Which of P, Q, G, T1 and T2 are needed: 12 electrons in 8 orbitals of MnClF⁺ with its Mn–F bond stretched to 2.00 Å

MnClF⁺, linear at the metal, with its Mn–F bond stretched from 1.75 to 2.00 Å. It lies along z. Bond lengths in Å: Mn–Cl 2.14. We keep 12 electrons in 8 atom-centred combinations of ROHF/def2-SVP orbitals of the triplet, and freeze the other 38. They are 1 = sd(Mn→Cl), 2 = sp(Cl→Mn), 3 = pz(F), 4 = py(F), 5 = py(Cl), 6 = px(Cl), 7 = dyz(Mn), 8 = dxy(Mn).

H = Σ h_pq E_pq + ½ Σ (pq|rs)(E_pq E_rs − δ_qr E_ps), where E_pq = a_p†a_q + b_p†b_q, and a and b annihilate up and down electrons. Our bounds are for this finite model, defined by these rounded integrals, with h_pq = h_qp, (pq|rs) = (qp|rs) = (rs|pq) and all others zero. All energies are in millihartree.
h11 = −4509, h22 = −4459, h33 = −4495, h44 = −4454, h55 = −3978, h66 = −4053, h77 = −4966, h88 = −4786, h12 = −195, h13 = −68, h23 = −6, h45 = 8, h47 = −10, h57 = 1
(11|11) = 596, (11|22) = 308, (11|33) = 290, (11|44) = 280, (11|55) = 244, (11|66) = 273, (11|77) = 700, (11|88) = 668, (22|22) = 589, (22|33) = 154, (22|44) = 151, (22|55) = 476, (22|66) = 467, (22|77) = 314, (22|88) = 300, (33|33) = 852, (33|44) = 776, (33|55) = 132, (33|66) = 142, (33|77) = 276, (33|88) = 265, (44|44) = 870, (44|55) = 130, (44|66) = 139, (44|77) = 265, (44|88) = 256, (55|55) = 519, (55|66) = 444, (55|77) = 248, (55|88) = 241, (66|66) = 479, (66|77) = 284, (66|88) = 278, (77|77) = 927, (77|88) = 846, (88|88) = 911
(12|12) = 14, (13|13) = 6, (14|14) = 4, (15|15) = 2, (16|16) = 6, (17|17) = 16, (18|18) = 25, (23|23) = 1, (24|24) = 1, (25|25) = 42, (26|26) = 43, (27|27) = 2, (28|28) = 1, (34|34) = 43, (37|37) = 1, (47|47) = 1, (56|56) = 26, (57|57) = 3, (67|67) = 2, (68|68) = 2, (78|78) = 36
(11|12) = −2, (11|13) = 3, (11|23) = −4, (11|47) = 13, (11|57) = −19, (22|12) = 37, (22|13) = −7, (22|23) = 5, (22|45) = −1, (22|47) = 5, (22|57) = 9, (33|12) = −21, (33|13) = −1, (33|23) = 10, (33|45) = −3, (33|47) = −7, (33|57) = −6, (44|12) = −21, (44|13) = −2, (44|23) = 9, (44|45) = −3, (44|47) = −7, (44|57) = −5, (55|12) = 18, (55|13) = −6, (55|23) = 4, (55|45) = −1, (55|47) = 3, (55|57) = 7, (66|12) = 19, (66|13) = −6, (66|23) = 3, (66|45) = −1, (66|47) = 4, (66|57) = 5, (77|12) = −8, (77|13) = 1, (77|23) = −6, (77|47) = 22, (77|57) = −30, (88|12) = −10, (88|13) = −1, (88|23) = −5, (88|47) = 20, (88|57) = −27
(12|13) = −2, (12|23) = −1, (12|57) = 4, (13|23) = −2, (13|47) = −1, (14|24) = −2, (15|25) = 4, (15|27) = 2, (15|68) = 1, (16|26) = 7, (16|36) = −1, (16|78) = 4, (17|25) = 3, (17|34) = −1, (17|68) = 1, (18|28) = −3, (18|38) = −1, (18|67) = −3, (25|27) = 5, (25|37) = −1, (25|68) = 2, (26|58) = 1, (26|78) = 3, (27|37) = −1, (27|68) = 1, (28|56) = 1, (28|67) = 1, (34|37) = −1, (47|57) = −1, (48|78) = 1, (56|67) = 1, (58|78) = −2

We want the energy E of the lowest triplet to within 0.3. In which order should the standard conditions be added, and which make others redundant? The variational 2-RDM (two-electron reduced density matrix) lower bound, or bootstrap, is a semidefinite program. Its unknowns are the one- and two-body moments (expectation values), and it minimizes ⟨H⟩ under conditions that the true state meets. The moments that it finds, the minimizer, need not be those of any state. They can be taken real, and averaged over spin rotations and the changes of orbitals' signs that leave H unchanged. For an open shell, averaging over rotations makes the program smaller but the bound weaker. They obey the sum rules ⟨N⟩ = 12, ⟨E_pq N⟩ = 12⟨E_pq⟩ and ⟨S²⟩ = 2. The usual conditions are ⟨O†O⟩ ≥ 0 for every O that removes two electrons (the P condition), adds two (Q) or moves one (G), and each splits into a singlet and a triplet block by the spin of O. We start with P alone. We leave aside doublet T2, which is by far the largest block. At each step we try several further conditions, and keep the cheapest that meets the target, or else the cheapest that gains at least half as much as the best.

For orbital 1, say, α1 = a1†a1, β1 = b1†b1, α1′ = 1 − α1, n1 = E11, m1 = 2 − n1, q1 = n1 − 1, S1 is its spin, and z1 and s1 project on zero and single occupation. A configuration lists the number of electrons in each orbital. The upper bound comes from a trial state, here the lowest triplet eigenvector, at −31675.152. Its main configurations, with their weights rounded down, are 02222211 40.9%, 11222211 26.8%, 12122211 16.7%, 02221221 4.9%, 21122211 3.4%, 02212221 1.9%. Numbers are computed in floating point unless they are called proved. Proved bounds are rounded outwards. Unproved energies and gains can be off by 1 in their last digit, as we round them so that they add up. Working uses the printed numbers, an expectation value given without working uses the unrounded moments, and a 0 may be a small number rounded.

Step 1. P alone gives −44338.323, which leaves a gap of 12663.171. We show a few of the moments, rounded, in units of 10⁻³. We mostly pick ones that differ a lot from the trial state's, or that a test below depends on.
moment | meaning | trial state | minimizer
m2 | holes in sp(Cl→Mn) | 362 | −3596
z3 | pz(F) empty | 2 | −4957
m2m3 | holes in sp(Cl→Mn) times holes in pz(F) | 36 | 42017
m3m4 | holes in pz(F) times holes in py(F) | 1 | −7923
S2·S3 | spin correlation of sp(Cl→Mn) and pz(F) | −27 | −3133
E12 | an electron from sp(Cl→Mn) to sd(Mn→Cl) | 704 | 1496
E13 | an electron from pz(F) to sd(Mn→Cl) | 533 | 455
Against the trial state, the minimizer changes the terms of H that move no electrons by −11706.38. Among the others, it saves most on moving an electron from sp(Cl→Mn) to sd(Mn→Cl) (−977.42).

To find the numbered tests, we scan thousands of simple inequalities at the minimizer, and pick a few that it breaks, favouring short ones with a large estimated gain.

(1) This tests the spins and occupations of pz(F) and py(F) with the Q operators u = a3†b4† and v = b3†a4†.
⟨u†u⟩ = ⟨α3′β4′⟩ = ⟨¼ m3m4 − ⅓ S3·S4⟩ = ¼(−7923) − ⅓(0) ≈ −1981, which is already impossible
⟨v†v⟩ = ⟨β3′α4′⟩ = ⟨¼ m3m4 − ⅓ S3·S4⟩ = ¼(−7923) − ⅓(0) ≈ −1981, which is already impossible
⟨u†v⟩ = ⟨−a3†b4†b3a4⟩ = ⟨⅔ S3·S4⟩ = ⅔(0) = 0
For O = u + v, ⟨O†O⟩ = −1981 + (−1981) + 2(0) = −3962, which is impossible. The trial state gives 0.7.

(2) This tests a diagonal element of G on sp(Cl→Mn), with u = α2′.
⟨u†u⟩ = ⟨α2′⟩ = ⟨½ m2⟩ = ½(−3596) = −1798, which is impossible. The trial state gives 181.

Erdahl's T1 condition is ⟨O†O + OO†⟩ ≥ 0 for any sum O of products of three annihilators. The three-body terms cancel. T2 is like T1, but for products of a creator followed by two annihilators. Doublet or quartet limits O to that spin.
A condition's cost is its number of Lagrange multipliers: one for an equation or inequality, and r(r + 1)/2 for each spin block with r rows, which makes 6304 for P, Q and G. Its least eigenvalue is that of its matrix at the current minimizer, in the moments' units, with a row for each distinct product of operators. Its gain is the rise in the bound when we add it and solve again.
condition | cost | least eigenvalue | gain
singlet Q | 666 | −4999 | 7494.810
triplet Q | 406 | −2003 | 7319.927
singlet G | 2080 | −29992 | 12544.158
triplet G | 2080 | −14661 | 7896.073
doublet T1 | 14196 | −4999 | 9175.272
quartet T1 | 1596 | −2003 | 4644.266
quartet T2 | 25200 | −14662 | 11258.924
We keep triplet Q, and the gap falls to 5343.244.

Step 2.
moment | meaning | trial state | minimizer
m3 | holes in pz(F) | 217 | 85
z4 | py(F) empty | 0 | −3009
m3m4 | holes in pz(F) times holes in py(F) | 1 | −1961
S3·S6 | spin correlation of pz(F) and px(Cl) | 0 | −2108
E74 | an electron from py(F) to dyz(Mn) | −153 | −156

(3) This tests a diagonal element of T2 on pz(F) and py(F), with u = b3†a4b4, writing (u,v) for ⟨u†v + vu†⟩.
(u,u) = ⟨β3′α4β4 + β3α4′β4′⟩ = ⟨½ m3 + z4 − ½ m3m4⟩ = ½(85) + (−3009) − ½(−1961) = −1986, which is impossible. The trial state gives 108.

(4) This tests a diagonal element of Q on pz(F) and py(F), with u = a3†b4†.
⟨u†u⟩ = ⟨α3′β4′⟩ = ⟨¼ m3m4 − ⅓ S3·S4⟩ = ¼(−1961) − ⅓(1471) ≈ −981, which is impossible. The trial state gives 0.4.

condition | cost | least eigenvalue | gain
singlet Q | 666 | −3018 | 5239.122
singlet G | 2080 | −6419 | 5252.687
triplet G | 2080 | −2511 | 2912.474
doublet T1 | 14196 | −1403 | 2789.833
quartet T1 | 1596 | −500 | 403.673
quartet T2 | 25200 | −3644 | 4132.664
The last addition has cut the gain of quartet T1 from 4644.266 to 403.673. We keep singlet Q, and the gap falls to 104.122.

Step 3.
moment | meaning | trial state | minimizer
s1 | sd(Mn→Cl) singly occupied | 464 | 353
q7q8 | excess electrons in dyz(Mn) times excess electrons in dxy(Mn) | 0 | −662
S1·S8 | spin correlation of sd(Mn→Cl) and dxy(Mn) | 21 | 215
S7·S8 | spin correlation of dyz(Mn) and dxy(Mn) | 225 | 0
E16E87 | electrons from px(Cl) to sd(Mn→Cl) and from dyz(Mn) to dxy(Mn) | 0 | −849

(5) W = S1·S2 − 3 S1·S8 vanishes unless sd(Mn→Cl) has an unpaired electron. If only orbital 2 has one too, W ≥ −¾, and if only 8 has, W ≥ −¾. If both have, W is −½ in the quartet and ½ ± ½√13 in the doublets. So, rounding down, W ≥ −(11/8) s1.
⟨(11/8) s1 + S1·S2 − 3 S1·S8⟩ = (11/8)(353) + (−207) − 3(215) ≈ −367, which is impossible. The trial state gives 360.

(6) This tests a diagonal element of T1 on dyz(Mn) and dxy(Mn), with u = a7a8b8.
(u,u) = ⟨α7α8β8 + α7′α8′β8′⟩ = ⟨½ − ½ s8 + ½ q7q8⟩ = 500 − ½(1000) + ½(−662) = −331, which is impossible. The trial state gives 0.

condition | cost | least eigenvalue | gain
singlet G | 2080 | −470 | 101.575
triplet G | 2080 | −89 | 19.336
doublet T1 | 14196 | −338 | 91.176
quartet T1 | 1596 | −81 | 8.108
quartet T2 | 25200 | −178 | 54.150
We keep singlet G, and the gap falls to 2.547.

Step 4. The unit is now 10⁻⁴.
moment | meaning | trial state | minimizer
m3 | holes in pz(F) | 2174 | 2272
S1·S3 | spin correlation of sd(Mn→Cl) and pz(F) | −1317 | −1372
S1·S8 | spin correlation of sd(Mn→Cl) and dxy(Mn) | 213 | 402
S2·S8 | spin correlation of sp(Cl→Mn) and dxy(Mn) | −101 | −210
E13 | an electron from pz(F) to sd(Mn→Cl) | 5330 | 5357
Against the trial state, the minimizer changes the terms of H that move no electrons by −2.62. Among the others, it saves most on moving an electron from pz(F) to sd(Mn→Cl) (−0.55), then a pair from sd(Mn→Cl) to dyz(Mn) (−0.27), then an electron from sp(Cl→Mn) to pz(F) (−0.25).

(7) This tests a diagonal element of T1 on sd(Mn→Cl), sp(Cl→Mn) and pz(F), with u = a1a2a3.
(u,u) = ⟨α1α2α3 + α1′α2′α3′⟩ = ⟨½ + ½ q1 − ¼ m2 − ¼ m3 − ¼ q1m2 − ¼ q1m3 + ¼ m2m3 + ⅓ S1·S2 + ⅓ S1·S3 + ⅓ S2·S3⟩ = 5000 + ½(−4147) − ¼(3620) − ¼(2272) − ¼(700) − ¼(443) + ¼(380) + ⅓(−2189) + ⅓(−1372) + ⅓(−285) = −19.25, which is impossible. The trial state gives 7.8.

(8) This tests the amplitude for moving an electron from sp(Cl→Mn) to sd(Mn→Cl) with the T2 operators u = a8†a1a3, v = a8†a2a3 and w = b8†b1a3.
(u,u) = ⟨α1α3α8′ + α1′α3′α8⟩ = ⟨¼ + ¼ q1 − ¼ q8 − ¼ q1m3 − ¼ q1q8 + ¼ m3q8 + ⅓ S1·S3 − ⅓ S1·S8 − ⅓ S3·S8⟩ = 803
(v,v) = ⟨α2α3α8′ + α2′α3′α8⟩ = ⟨½ − ¼ m2 − ¼ m3 − ½ q8 + ¼ m2m3 + ¼ m2q8 + ¼ m3q8 + ⅓ S2·S3 − ⅓ S2·S8 − ⅓ S3·S8⟩ = 3643
(w,w) = ⟨β1α3β8′ + β1′α3′β8⟩ = ⟨¼ + ¼ q1 − ¼ q8 − ¼ q1m3 − ¼ q1q8 + ¼ m3q8 − ⅓ S1·S3 − ⅓ S1·S8 + ⅓ S3·S8⟩ = 1624
(u,v) = ⟨a1†a2 − a1†a2α3′ − a1†a2α8⟩ = ⟨⅓ E12 − ⅙ E12m3 − ⅙ E12q8 − ⅙ E13E32 + ⅙ E82E18⟩ = 1718
(u,w) = ⟨a1†b8†b1a8⟩ = ⟨−⅔ S1·S8⟩ = −268
(v,w) = ⟨a8†b1†b8a2⟩ = ⟨⅙ E12 + ⅙ E12q8 + ⅓ E82E18⟩ = −74
For O = 13u − 6v + 2w, (O,O) = 169(803) + 36(3643) + 4(1624) − 156(1718) + 52(−268) − 24(−74) = −6817, which is impossible. The trial state gives 7314.

condition | cost | least eigenvalue | gain
triplet G | 2080 | −76 | 0.707
doublet T1 | 14196 | −58 | 1.119
quartet T1 | 1596 | −19 | 0.081
quartet T2 | 25200 | −116 | 1.690
We keep doublet T1, and the gap falls to 1.428.

Step 5.
moment | meaning | trial state | minimizer
q7q8 | excess electrons in dyz(Mn) times excess electrons in dxy(Mn) | −1 | −20
S1·S2 | spin correlation of sd(Mn→Cl) and sp(Cl→Mn) | −2142 | −2175
S1·S8 | spin correlation of sd(Mn→Cl) and dxy(Mn) | 213 | 397
S2·S8 | spin correlation of sp(Cl→Mn) and dxy(Mn) | −101 | −228
E13 | an electron from pz(F) to sd(Mn→Cl) | 5330 | 5354

(9) X = q7 + q8, the electrons in dyz(Mn) and dxy(Mn) less 2, takes integer values, so X² ≥ X.
⟨X⟩ = ⟨q7 + q8⟩ = 972 + 22 = 994
⟨X²⟩ = ⟨2 − s7 − s8 + 2 q7q8⟩ = 20000 − 9026 − 9978 + 2(−20) = 956
⟨½X(X − 1)⟩ = ½(956) − ½(994) = −19, which is impossible. The trial state gives 0.3.

(10) This tests the amplitude for moving an electron from sp(Cl→Mn) to pz(F) with the T2 operators u = b2†a1a2, v = b2†a1a3 and w = b8†a1a8.
(u,u) = ⟨α1α2β2′ + α1′α2′β2⟩ = ⟨½ m2 − z2 + ⅔ S1·S2⟩ = 190
(v,v) = ⟨α1β2′α3 + α1′β2α3′⟩ = ⟨¼ m2 + ¼ m3 + ¼ q1m2 − ¼ q1m3 − ¼ m2m3 + ⅓ S1·S2 + ⅓ S1·S3 + ⅓ S2·S3⟩ = 178
(w,w) = ⟨α1α8β8′ + α1′α8′β8⟩ = ⟨½ s8 + ⅔ S1·S8⟩ = 5254
(u,v) = ⟨−a3†a2 + a3†a2α1 + a3†a2β2′⟩ = ⟨−⅓ E32 + ½ E32m2 + ⅙ E32q1 − ⅙ E12E31⟩ = −192
(u,w) = ⟨−a2†b8†b2a8⟩ = ⟨⅔ S2·S8⟩ = −152
(v,w) = ⟨−a3†b8†b2a8⟩ = ⟨−⅙ E32 − ⅙ E32q8 − ⅓ E82E38⟩ = −154
For O = 16u + 16v + w, (O,O) = 256(190) + 256(178) + 5254 + 512(−192) + 32(−152) + 32(−154) = −8634, which is impossible. The trial state gives 5271.

condition | cost | least eigenvalue | gain
triplet G | 2080 | −26 | 0.471
quartet T1 | 1596 | 11 | 0.000
quartet T2 | 25200 | −35 | 0.945
We keep quartet T2, and the gap falls to 0.483.

We stop here, at our limit of five steps.

The bound falls short of the target.

T2′ extends T2 by letting each of its two squares add its own single annihilators, on any of the same orbitals, to O.
We are left with singlet P, triplet P, triplet Q, singlet Q, singlet G, doublet T1 and quartet T2, which cost 43620 and leave 0.483. For comparison, P, Q and G leave 1.840, and all nine blocks leave 0.482. Adding all of T2′ to those, at a cost of 164856, would leave 0.022.

For the member of the multiplet with Sz = S, which S₊ annihilates, instead of the average over rotations, P, Q and G alone would cost 18200 and leave an energy gap of 0.053.

For the conditions that we kept, the Lagrange multipliers write H as a constant plus terms with nonnegative expectation values (a sum-of-squares certificate, too long to print). Rounding them and the trial state, checking in exact arithmetic and rounding the result outwards proves −31675.635 ≤ E ≤ −31675.152.
Evaluating the certificate in the trial state shows where the remaining gap is, rounded so as to add up: 0.013 in triplet Q, 0.022 in singlet Q, 0.077 in singlet G, 0.130 in doublet T1 and 0.241 in quartet T2. The other conditions have under 0.001 each.